Sharing the kinetic energy among the terms of the potential −0.5/r^(3/2) + r³ in four dimensions

In the continuum in four dimensions, H = −∇² + V(r) (ħ = 1, mass ½), with V(r) = −0.5/r^(3/2) + r³. Bound the lowest level E for ℓ = 0, ℓ = 2 and ℓ = 4 by splitting H into two one-term problems. Errors, in brackets, are relative to the kinetic energy.

Bounds are rounded outwards (lower ones down, upper ones up), and the scaled levels ε are rounded down. Errors come from the printed numbers.

Give each term a share x of T = −∇². The lowest level of a sum is at least the sum of the lowest levels, which by scaling are 0.0625ε/x³ for −0.5/r^(3/2) and x^(3/5) ε for r³. Each ε is the level for coefficients of unit size. It depends on λ, where the centrifugal term is (λ² − ¼)/r². Validated node counts bound ε from below. The best shares make ⟨T⟩ equal in the pieces' own ground states. Next, λ²/r² can have its own shares y, so that a piece's kinetic part is proportional to x(−d²/dr² − 1/(4r²)) + yλ²/r², and its own λ is λ√(y/x). The best y make the pieces agree on ⟨1/r²⟩ too. Moments are uncertified, as is a piece's slack, which is its energy in the true state minus its lowest level. Errors are measured from the middle of the true level's interval.

For ℓ = 0, λ = 1, and the true level has 4.18687 < E < 4.18688, ⟨T⟩ ≈ 3.08 and ⟨1/r²⟩ ≈ 1.57. With ε = −0.0178006 and 4.78991, equal shares give −0.009 + 3.160, or E ≥ 3.15 (34%), and ⟨T⟩ ≈ 0.0534 and 3.79. Shares 0.181 and 0.819 give −0.188 + 4.249, or E ≥ 4.06 (4.1%), with ⟨T⟩ ≈ 3.11 and 3.11, and ⟨1/r²⟩ ≈ 2.33 and 1.49. With both kinds of share:
term | x | y | own λ | ε | level | ⟨1/r²⟩ | share of slack
−0.5/r^(3/2) | 0.036 | 0.271 | 2.7437 | −0.00012036 | −0.1612 | 1.58 | 93%
r³ | 0.964 | 0.729 | 0.86961 | 4.43415 | 4.3377 | 1.58 | 7%
This sums to E ≥ 4.176 (0.35%), so y removes 91% of the error. The radial function exp(−½(r/b)²) has ⟨H⟩ ≈ 2/b² − 0.453201/b^(3/2) + 3.32335b³. At b = 0.806 that is 3.07865 − 0.62631 + 1.74013, so E ≤ 4.1925 (0.18%).

For ℓ = 2, λ = 3, and the true level has 10.392716 < E < 10.392717, ⟨T⟩ ≈ 6.51 and ⟨1/r²⟩ ≈ 0.531. With ε = −0.0000746152 and 10.6924, equal shares give −0.00004 + 7.054, or E ≥ 7.05 (51%), and ⟨T⟩ ≈ 0.000224 and 8.47. Shares 0.0383 and 0.9617 give −0.0830 + 10.4448, or E ≥ 10.361 (0.49%), with ⟨T⟩ ≈ 6.50 and 6.52, and ⟨1/r²⟩ ≈ 0.648 and 0.529. With both kinds of share:
term | x | y | own λ | ε | level | ⟨1/r²⟩
−0.5/r^(3/2) | 0.0048 | 0.0457 | 9.2568 | −0.00000013398 | −0.075718 | 0.532
r³ | 0.9952 | 0.9543 | 2.9377 | 10.498 | 10.467737 | 0.531
This sums to E ≥ 10.39201 (0.011%), so y removes 98% of the error. The radial function r² exp(−½(r/b)^2.2) has ⟨H⟩ ≈ 5.012251/b² − 0.247594/b^(3/2) + 6.19426b³. At b = 0.878 that is 6.501952 − 0.300953 + 4.192499, so E ≤ 10.39350 (0.012%).

For ℓ = 4, λ = 5, and the true level has 16.993778 < E < 16.993779, ⟨T⟩ ≈ 10.4 and ⟨1/r²⟩ ≈ 0.341. With ε = −0.00000449113 and 17.2122, equal shares give −2×10⁻⁶ + 11.36, or E ≥ 11.3 (55%), and ⟨T⟩ ≈ 0.0000135 and 13.6. Shares 0.0169 and 0.9831 give −0.0582 + 17.0371, or E ≥ 16.978 (0.15%), with ⟨T⟩ ≈ 10.3 and 10.4, and ⟨1/r²⟩ ≈ 0.386 and 0.340. With both kinds of share:
term | x | y | own λ | ε | level | ⟨1/r²⟩
−0.5/r^(3/2) | 0.0019 | 0.0189 | 15.770 | −0.00000000600517 | −0.054720 | 0.340
r³ | 0.9981 | 0.9811 | 4.9572 | 17.0677 | 17.048235 | 0.341
This sums to E ≥ 16.99351 (0.0026%), so y removes 98% of the error. The radial function r⁴ exp(−½(r/b)^2.2) has ⟨H⟩ ≈ 7.768373/b² − 0.176159/b^(3/2) + 10.554136b³. At b = 0.865 that is 10.382402 − 0.218968 + 6.830791, so E ≤ 16.99423 (0.0043%).